Density-matrix bounds for beryllium dihydride (BeH₂) as H1–Be–H2 bends, (4e, 6o)

The model geometry is linear, with these bond lengths in Å: each Be–H 1.34. From there the angle H1–Be–H2 is set to θ = 90°, 105°, 120°, 135°, 150°, 165° and 180°. At each point H is the Coulomb Hamiltonian of 4 electrons in the 6 natural orbitals of a ¹A₁ CASSCF/6-31G solution, with 1 inner orbital (1 a₁) kept full. This finite model is defined by its integrals in double precision, and its lower bounds say nothing about the continuum.

Orbitals at 165° (C2v labels; main atomic weights):
1 (b₂): σ(Be–H); H 1s 85%, Be 2p 14%
2 (a₁): σ(Be–H); H 1s 55%, Be 2s 44%
3 (a₁): σ*(Be–H); Be 2s 54%, H 1s 44%
4 (b₂): σ*(Be–H); Be 2p 86%, H 1s 14%
5 (b₁): Be 2pπ
6 (a₁): Be 2p

E(θ) is H's lowest singlet eigenvalue, in millihartree (mEh) from −15.757 hartree. The correlation energy will mean its depth below the restricted Hartree–Fock solution of H that is reached from Φ, the closed-shell determinant of these orbitals with most weight in that state. How do the lower bounds hold up along this path, and do MP2 or coupled cluster fall below them?

Energy bounds are rounded outwards (lower ones down, upper ones up), and MP2, CCSD and CCSD(T) energies towards E. The bounds' gaps, and the percentages that follow, come from the printed numbers.

⟨H⟩ is linear in the one- and two-electron density matrices (the moments), so its minimum under conditions that every state obeys is a lower bound, here certified in interval arithmetic. The minimizing moments are called the optimum. With annihilators a, occupations n = a†a and their total N, ⟨B†B⟩ ≥ 0 for any linear combination B of monomials aa (D), a†a† (Q) or a†a (G). For aaa (T1) or a†aa (T2), the three-electron terms cancel in ⟨B†B + BB†⟩ ≥ 0. The moments are spin-invariant, and obey the sum rules ⟨X(N − 4)⟩ = ⟨XS_z⟩ = 0 for X = 1 or a†a.

Full CI gives the trial state Ψ (¹A₁), which is numerically exact, so the gaps below are the lower bounds' own slack.
θ | natural occupations | weight of Φ | correlation energy | E ≤
90° | 1.97 1.96 0.03 0.03 0.01 0.00 | 0.96 | 39.6 | 39.156
105° | 1.97 1.97 0.03 0.02 0.01 0.00 | 0.97 | 37.3 | 14.726
120° | 1.97 1.97 0.03 0.02 0.01 0.00 | 0.97 | 35.6 | −3.858
135° | 1.97 1.97 0.03 0.02 0.01 0.01 | 0.97 | 34.3 | −17.542
150° | 1.98 1.97 0.03 0.01 0.01 0.01 | 0.97 | 33.4 | −27.002
165° | 1.98 1.97 0.03 0.01 0.01 0.01 | 0.97 | 32.7 | −32.629
180° | 1.98 1.97 0.03 0.01 0.01 0.01 | 0.97 | 32.5 | −34.514

Lower bounds, with each gap as a share of the correlation energy:
θ | DQ | DQG | DQG+T1 | DQG+T1+T2
90° | 18.0 (53%) | 37.951 (3.0%) | 38.592 (1.4%) | 39.144 (0.030%)
105° | −3.64 (49%) | 13.476 (3.4%) | 14.144 (1.6%) | 14.717 (0.024%)
120° | −20.91 (48%) | −5.231 (3.9%) | −4.423 (1.6%) | −3.866 (0.022%)
135° | −33.50 (47%) | −18.895 (3.9%) | −18.019 (1.4%) | −17.548 (0.017%)
150° | −42.18 (45%) | −28.231 (3.7%) | −27.377 (1.1%) | −27.006 (0.012%)
165° | −47.35 (45%) | −33.712 (3.3%) | −32.923 (0.90%) | −32.632 (0.0092%)
180° | −49.05 (45%) | −35.527 (3.1%) | −34.775 (0.80%) | −34.517 (0.0092%)
mean seconds | 0.05 | 0.09 | 0.1 | 0.5

Next is the DQG optimum, uncertified. An eigenvalue is the least value of a condition's mean square over B with coefficients of norm 1 (– if above −10⁻⁵).
θ | DQG gap | largest difference from Ψ's occupations | T1 eigenvalue | T2 eigenvalue | gap closed by T1
90° | 1.205 | 0.0065 | −0.0026 | −0.0047 | 53%
105° | 1.250 | 0.0058 | −0.0028 | −0.0055 | 53%
120° | 1.373 | 0.0056 | −0.0029 | −0.0059 | 59%
135° | 1.353 | 0.0053 | −0.0032 | −0.0062 | 65%
150° | 1.229 | 0.0051 | −0.0032 | −0.0065 | 69%
165° | 1.083 | 0.0049 | −0.0028 | −0.0065 | 73%
180° | 1.013 | 0.0048 | −0.0021 | −0.0064 | 74%

At 90°, Ψ has the leading weights |220000⟩ 0.964, |111100⟩ 0.015, |202000⟩ 0.0061 (digits are occupations of that point's natural orbitals, in order). The DQG optimum violates T1, for example on orbitals 1, 2 [σ(Be–H)], 3, 4 [σ*(Be–H)] and 5 [Be 2pπ]. Take B₁ = a₅↑a₄↓a₃↑, B₂ = a₅↑a₄↑a₃↓, B₃ = a₅↑a₂↓a₁↑ and B₄ = a₅↑a₂↑a₁↓ (braces are anticommutators).
rounded mean of | Ψ | DQG
{B₁†, B₁} = n₃↑n₄↓n₅↑ + (1−n₃↑)(1−n₄↓)(1−n₅↑) = 1 − n₃↑ − n₄↓ − n₅↑ + n₃↑n₄↓ + n₃↑n₅↑ + n₄↓n₅↑ | 0.9728 | 0.9734
{B₂†, B₂} = n₃↓n₄↑n₅↑ + (1−n₃↓)(1−n₄↑)(1−n₅↑) | 0.9728 | 0.9731
{B₃†, B₃} = n₁↑n₂↓n₅↑ + (1−n₁↑)(1−n₂↓)(1−n₅↑) | 0.0078 | 0.0083
{B₄†, B₄} = n₁↓n₂↑n₅↑ + (1−n₁↓)(1−n₂↑)(1−n₅↑) | 0.0078 | 0.0078
{B₁†, B₂} = [n₅↑ + (1−n₅↑)]a†₃↑a†₄↓a₄↑a₃↓ = a†₃↑a†₄↓a₄↑a₃↓ | −0.0074 | −0.0077
{B₁†, B₃} = [n₅↑ + (1−n₅↑)]a†₃↑a†₄↓a₂↓a₁↑ = a†₃↑a†₄↓a₂↓a₁↑ | 0.0652 | 0.0692
{B₁†, B₄} = [n₅↑ + (1−n₅↑)]a†₃↑a†₄↓a₂↑a₁↓ = a†₃↑a†₄↓a₂↑a₁↓ | −0.0567 | −0.0554
{B₂†, B₃} = [n₅↑ + (1−n₅↑)]a†₃↓a†₄↑a₂↓a₁↑ = a†₃↓a†₄↑a₂↓a₁↑ | −0.0567 | −0.0554
{B₂†, B₄} = [n₅↑ + (1−n₅↑)]a†₃↓a†₄↑a₂↑a₁↓ = a†₃↓a†₄↑a₂↑a₁↓ | 0.0652 | 0.0692
{B₃†, B₄} = [n₅↑ + (1−n₅↑)]a†₁↑a†₂↓a₂↑a₁↓ = a†₁↑a†₂↓a₂↑a₁↓ | −0.0074 | −0.0053
For B = B₁ − B₂ − 6B₃ + 7B₄, the last column gives ⟨B†B + BB†⟩ = 0.9734 + 0.9731 + 36×0.0083 + 49×0.0078 + 2×0.0077 − 12×0.0692 − 14×0.0554 − 12×0.0554 − 14×0.0692 + 84×0.0053 = −0.1515, against 0.0756 in Ψ. Alone, this 4×4 block, the better of two tried, gives E ≥ 38.092, closing 12% of the gap.

At 120°, where the DQG gap is largest in mEh, Ψ has the leading weights |220000⟩ 0.971, |111100⟩ 0.011, |022000⟩ 0.0056. The DQG optimum violates T2, for example on orbitals 1, 2 [σ(Be–H)] and 3, 4 [σ*(Be–H)]. Take B₁ = a†₄↓a₂↑a₁↑, B₂ = a†₂↓a₄↑a₁↑ and B₃ = a†₂↓a₃↑a₂↑.
rounded mean of | Ψ | DQG
{B₁†, B₁} = n₁↑n₂↑(1−n₄↓) + (1−n₁↑)(1−n₂↑)n₄↓ = n₄↓ + n₁↑n₂↑ − n₁↑n₄↓ − n₂↑n₄↓ | 0.9707 | 0.9750
{B₂†, B₂} = n₁↑(1−n₂↓)n₄↑ + (1−n₁↑)n₂↓(1−n₄↑) | 0.0070 | 0.0070
{B₃†, B₃} = n₂↑(1−n₂↓)n₃↑ + (1−n₂↑)n₂↓(1−n₃↑) | 0.0049 | 0.0020
{B₁†, B₂} = −[n₁↑ + (1−n₁↑)]a†₂↑a†₂↓a₄↓a₄↑ = −a†₂↑a†₂↓a₄↓a₄↑ | 0.0346 | 0.0337
{B₁†, B₃} = [n₂↑ + (1−n₂↑)]a†₁↑a†₂↓a₄↓a₃↑ = a†₁↑a†₂↓a₄↓a₃↑ | −0.0488 | −0.0472
{B₂†, B₃} = [(1−n₂↓) + n₂↓]a†₁↑a†₄↑a₃↑a₂↑ = a†₁↑a†₄↑a₃↑a₂↑ | −0.0054 | −0.0040
For B = B₁ + 6B₂ + 17B₃, the last column gives ⟨B†B + BB†⟩ = 0.9750 + 36×0.0070 + 289×0.0020 + 12×0.0337 − 34×0.0472 − 204×0.0040 = −0.2114, against 0.2932 in Ψ. Alone, this 3×3 block gives E ≥ −5.069, closing 12% of the gap.

That optimum also violates T1, for example on orbitals 1, 2 [σ(Be–H)], 3, 4 [σ*(Be–H)] and 5 [Be 2pπ]. Take B₁ = a₅↑a₄↓a₃↑, B₂ = a₅↑a₄↑a₃↓, B₃ = a₅↑a₂↑a₁↓ and B₄ = a₅↑a₂↓a₁↑.
rounded mean of | Ψ | DQG
{B₁†, B₁} = n₃↑n₄↓n₅↑ + (1−n₃↑)(1−n₄↓)(1−n₅↑) = 1 − n₃↑ − n₄↓ − n₅↑ + n₃↑n₄↓ + n₃↑n₅↑ + n₄↓n₅↑ | 0.9784 | 0.9795
{B₂†, B₂} = n₃↓n₄↑n₅↑ + (1−n₃↓)(1−n₄↑)(1−n₅↑) | 0.9784 | 0.9792
{B₃†, B₃} = n₁↓n₂↑n₅↑ + (1−n₁↓)(1−n₂↑)(1−n₅↑) | 0.0057 | 0.0063
{B₄†, B₄} = n₁↑n₂↓n₅↑ + (1−n₁↑)(1−n₂↓)(1−n₅↑) | 0.0057 | 0.0060
{B₁†, B₂} = [n₅↑ + (1−n₅↑)]a†₃↑a†₄↓a₄↑a₃↓ = a†₃↑a†₄↓a₄↑a₃↓ | −0.0054 | −0.0053
{B₁†, B₃} = [n₅↑ + (1−n₅↑)]a†₃↑a†₄↓a₂↑a₁↓ = a†₃↑a†₄↓a₂↑a₁↓ | 0.0550 | 0.0578
{B₁†, B₄} = [n₅↑ + (1−n₅↑)]a†₃↑a†₄↓a₂↓a₁↑ = a†₃↑a†₄↓a₂↓a₁↑ | −0.0488 | −0.0472
{B₂†, B₃} = [n₅↑ + (1−n₅↑)]a†₃↓a†₄↑a₂↑a₁↓ = a†₃↓a†₄↑a₂↑a₁↓ | −0.0488 | −0.0472
{B₂†, B₄} = [n₅↑ + (1−n₅↑)]a†₃↓a†₄↑a₂↓a₁↑ = a†₃↓a†₄↑a₂↓a₁↑ | 0.0550 | 0.0578
{B₃†, B₄} = [n₅↑ + (1−n₅↑)]a†₁↓a†₂↑a₂↓a₁↑ = a†₁↓a†₂↑a₂↓a₁↑ | −0.0054 | −0.0029
For B = B₁ − B₂ − 8B₃ + 8B₄, the last column gives ⟨B†B + BB†⟩ = 0.9795 + 0.9792 + 64×0.0063 + 64×0.0060 + 2×0.0053 − 16×0.0578 − 16×0.0472 − 16×0.0472 − 16×0.0578 + 128×0.0029 = −0.2323, against 0.0668 in Ψ. Alone, this 4×4 block gives E ≥ −5.167, closing 4.7% of the gap.

At 165°, Ψ has the leading weights |220000⟩ 0.975, |111100⟩ 0.0080, |022000⟩ 0.0056. The DQG optimum violates T2, for example on orbitals 1, 2 [σ(Be–H)] and 3, 4 [σ*(Be–H)]. Take B₁ = a†₃↑a₂↑a₁↑ and B₂ = a†₂↓a₄↓a₂↑.
rounded mean of | Ψ | DQG
{B₁†, B₁} = n₁↑n₂↑(1−n₃↑) + (1−n₁↑)(1−n₂↑)n₃↑ = n₃↑ + n₁↑n₂↑ − n₁↑n₃↑ − n₂↑n₃↑ | 0.9749 | 0.9827
{B₂†, B₂} = n₂↑(1−n₂↓)n₄↓ + (1−n₂↑)n₂↓(1−n₄↓) | 0.0037 | −0.0001
{B₁†, B₂} = −[n₂↑ + (1−n₂↑)]a†₁↑a†₂↓a₄↓a₃↑ = −a†₁↑a†₂↓a₄↓a₃↑ | −0.0419 | −0.0376
The last column's −0.0001 for B₂ is already impossible, and the cross term makes it worse. For B = B₁ + 16B₂, ⟨B†B + BB†⟩ = 0.9827 − 256×0.0001 − 32×0.0376 = −0.2461, against 0.5813 in Ψ. Alone, this 2×2 block gives E ≥ −33.650, closing 5.7% of the gap.

That optimum also violates T1, for example on orbitals 1, 2 [σ(Be–H)] and 3, 4 [σ*(Be–H)]. Take B₁ = a₄↑a₃↓a₃↑ and B₂ = a₃↑a₂↑a₁↓.
rounded mean of | Ψ | DQG
{B₁†, B₁} = n₃↑n₃↓n₄↑ + (1−n₃↑)(1−n₃↓)(1−n₄↑) = 1 − n₃↑ − n₃↓ − n₄↑ + n₃↑n₃↓ + n₃↑n₄↑ + n₃↓n₄↑ | 0.9810 | 0.9820
{B₂†, B₂} = n₁↓n₂↑n₃↑ + (1−n₁↓)(1−n₂↑)(1−n₃↑) | 0.0036 | 0.0009
{B₁†, B₂} = [n₃↑ + (1−n₃↑)]a†₃↓a†₄↑a₂↑a₁↓ = a†₃↓a†₄↑a₂↑a₁↓ | 0.0419 | 0.0376
In the last column the cross term's size exceeds the Cauchy–Schwarz limit √(0.9820×0.0009) = 0.0297. For B = B₁ − 19B₂, ⟨B†B + BB†⟩ = 0.9820 + 361×0.0009 − 38×0.0376 = −0.1219, against 0.6884 in Ψ. Alone, this 2×2 block gives E ≥ −33.704, closing 0.7% of the gap.

MP2, CCSD (iterated from the CISD amplitudes) and CCSD(T) are floating-point values for the same H, on the restricted Hartree–Fock solution that Φ relaxes to.
θ | HOMO–LUMO gap (hartree) | MP2 | CCSD | CCSD(T)
90° | 0.51 | 53.4 | 39.37 | 39.234
105° | 0.54 | 27.7 | 14.99 | 14.830
120° | 0.57 | 8.2 | −3.56 | −3.732
135° | 0.58 | −6.1 | −17.23 | −17.401
150° | 0.60 | −15.9 | −26.68 | −26.852
165° | 0.60 | −21.8 | −32.30 | −32.474
180° | 0.61 | −23.8 | −34.19 | −34.358
All the values shown lie above the upper bounds, and so above E.

One point's lower bound and another's upper bound enclose E(90°) − E(180°), which the trial energies put at 73.67.
conditions | at least | at most | width over that
DQG | 37.951 − (−34.514) = 72.465 | 39.156 − (−35.527) = 74.683 | 3.0%
DQG+T1 | 38.592 − (−34.514) = 73.106 | 39.156 − (−34.775) = 73.931 | 1.1%
DQG+T1+T2 | 39.144 − (−34.514) = 73.658 | 39.156 − (−34.517) = 73.673 | 0.020%
DQG proves that 180° is the lowest of these points in this orbital space, whereas DQ cannot rule out 150° or 165°.